Stability against breakup of charges (+2, −1, −2, +2) of masses (5, 5, 5, 1) in a plane

Four point charges move in a continuous plane, with H = Σ pᵢ²/2mᵢ + Σᵢ<ⱼ qᵢqⱼ/rᵢⱼ and ħ = 1. Particles 1 to 4 have charges +2, −1, −2, +2 and masses 5, 5, 5, 1. E is the bottom of the spectrum, at zero total momentum. Labels such as 12 name groups of particles. Is there a bound state, and by how much?

All bounds are rounded outwards (lower ones down, upper ones up), with T and the required −V rounded up. Percentages come from the printed numbers and, except the first trial function's, are rounded down.

By the HVZ theorem the continuum starts at the lowest breakup into two fragments. A trial energy proves binding only against lower bounds on those. A fragment with no attraction counts as 0, and a pair with attraction −g/r and ν = 1/mᵢ + 1/mⱼ has −2g²/ν. Triples are bounded below by a verified local energy (Barta) or by their pairs. Upper bounds come from Gaussians or from their own breakups. Rounded outwards:
12: g = 2, ν = 0.4, energy −20
13: g = 4, ν = 0.4, energy −80
24: g = 2, ν = 1.2, energy [−6.667, −6.666]
34: g = 4, ν = 1.2, energy [−26.667, −26.666]
123: [−80.271, −80.000], not shown to be below its pair 13
124: [−20.029, −20.000], not shown to be below its pair 12
134: [−80.120, −80.000], not shown to be below its pair 13
234: [−26.936, −26.733], at least 0.24% below its pair 34

The breakups are:
fragments | their charges | energy
13 + 24 | 0, +1 | [−86.667, −86.666]
123 + 4 | −1, +2 | [−80.271, −80.000]
134 + 2 | +2, −1 | [−80.120, −80.000]
12 + 34 | +1, 0 | [−46.667, −46.666]
234 + 1 | −1, +2 | [−26.936, −26.733]
124 + 3 | +3, −2 | [−20.029, −20.000]
14 + 23 | +4, −3 | 0
The lowest is 13 + 24.

A first trial function is exp(−Σ aᵢⱼrᵢⱼ²), with a₁₂ = 0.26, a₁₃ = 160, a₂₄ = 4.3, a₃₄ = 0.12 and the rest zero. Its kinetic energy is Σaν ≈ (0.26 × 0.4 + 160 × 0.4 + 4.3 × 1.2 + 0.12 × 1.2) ≈ 69.4. Each ⟨1/r⟩ is √(2π/Ω), where Ω is the pair's resistance in a network of conductances aᵢⱼ: Ω₁₂ = 2.655, Ω₁₃ = 0.006247, Ω₁₄ = 2.739, Ω₂₃ = 2.657, Ω₂₄ = 0.2282, Ω₃₄ = 2.741. The potential energy is −2 × 1.538 − 4 × 31.71 + 4 × 1.515 + 2 × 1.538 − 2 × 5.247 − 4 × 1.514 ≈ −137.3. The total, about −67.9, is 22% short of −86.667.

Sums of such Gaussians, with every aᵢⱼ locally optimized as a random search adds terms, under a growing cap on their widths, give in ball arithmetic the upper bounds U. Margins are relative, and rounded down.
Gaussians | U | margin below −86.667 | seconds
1 | −68.0 | −21.6% | 0.07
3 | −84.1 | −2.97% | 0.2
8 | −86.3 | −0.424% | 0.6
20 | −86.645 | −0.0254% | 1.5
60 | −86.911 | 0.281% | 3.2
200 | −86.955 | 0.332% | 12

U first passes −86.667 with 60 Gaussians. The system is bound, by at least 0.288. A separate splitting of H into triples gives E ≥ −91.14, so the binding energy is at most 4.48.

In the last trial state (⟨1/r⟩ is rounded so as to raise the energy, and ⟨r⟩ is uncertified):
pairs | qᵢqⱼ | ⟨1/r⟩ | ⟨r⟩ | ⟨r⟩ of the pair alone
12 | −2 | 4.8422 | 0.470 | 0.100
13 | −4 | 39.496 | 0.0511 | 0.0500
14 | +4 | 3.4965 | 0.537 | –
23 | +2 | 4.2970 | 0.471 | –
24 | −2 | 6.7641 | 0.293 | 0.300
34 | −4 | 3.8227 | 0.535 | 0.150
Its potential energy is thus V ≤ −173.90, and its kinetic energy is found to be T ≤ 197.61/m₁ + 8.5513/m₂ + 197.06/m₃ + 6.3133/m₄. For other masses the same state, best dilated, gives E ≤ −V²/(4T). That proves binding if it's below each breakup whose fragments don't have opposite charges, since a 1/r tail binds any that do. For example:
change | T | E ≤ | those breakups ≥ | verdict
m₁ × 0.8 | 96.839 | −78.07 | −77.78 (13 + 24) | bound
m₁ × 1.25 | 79.054 | −95.63 | −95.56 (13 + 24) | bound
m₂ × 0.8 | 87.386 | −86.51 | −86.40 (13 + 24) | bound
m₂ × 1.25 | 86.616 | −87.28 | −86.90 (13 + 24) | bound
m₃ × 0.8 | 96.811 | −78.09 | −77.78 (13 + 24) | bound
m₃ × 1.25 | 79.076 | −95.60 | −95.56 (13 + 24) | bound
m₄ × 0.8 | 88.536 | −85.39 | −85.52 (13 + 24) | undecided
m₄ × 1.25 | 85.695 | −88.22 | −88.00 (13 + 24) | bound
At the original masses it's enough that −V ≥ 173.63 > √(4 × 86.958 × 86.667). The repulsions add up to at most 22.58 and can only raise thresholds, so they could all be 1.1% stronger.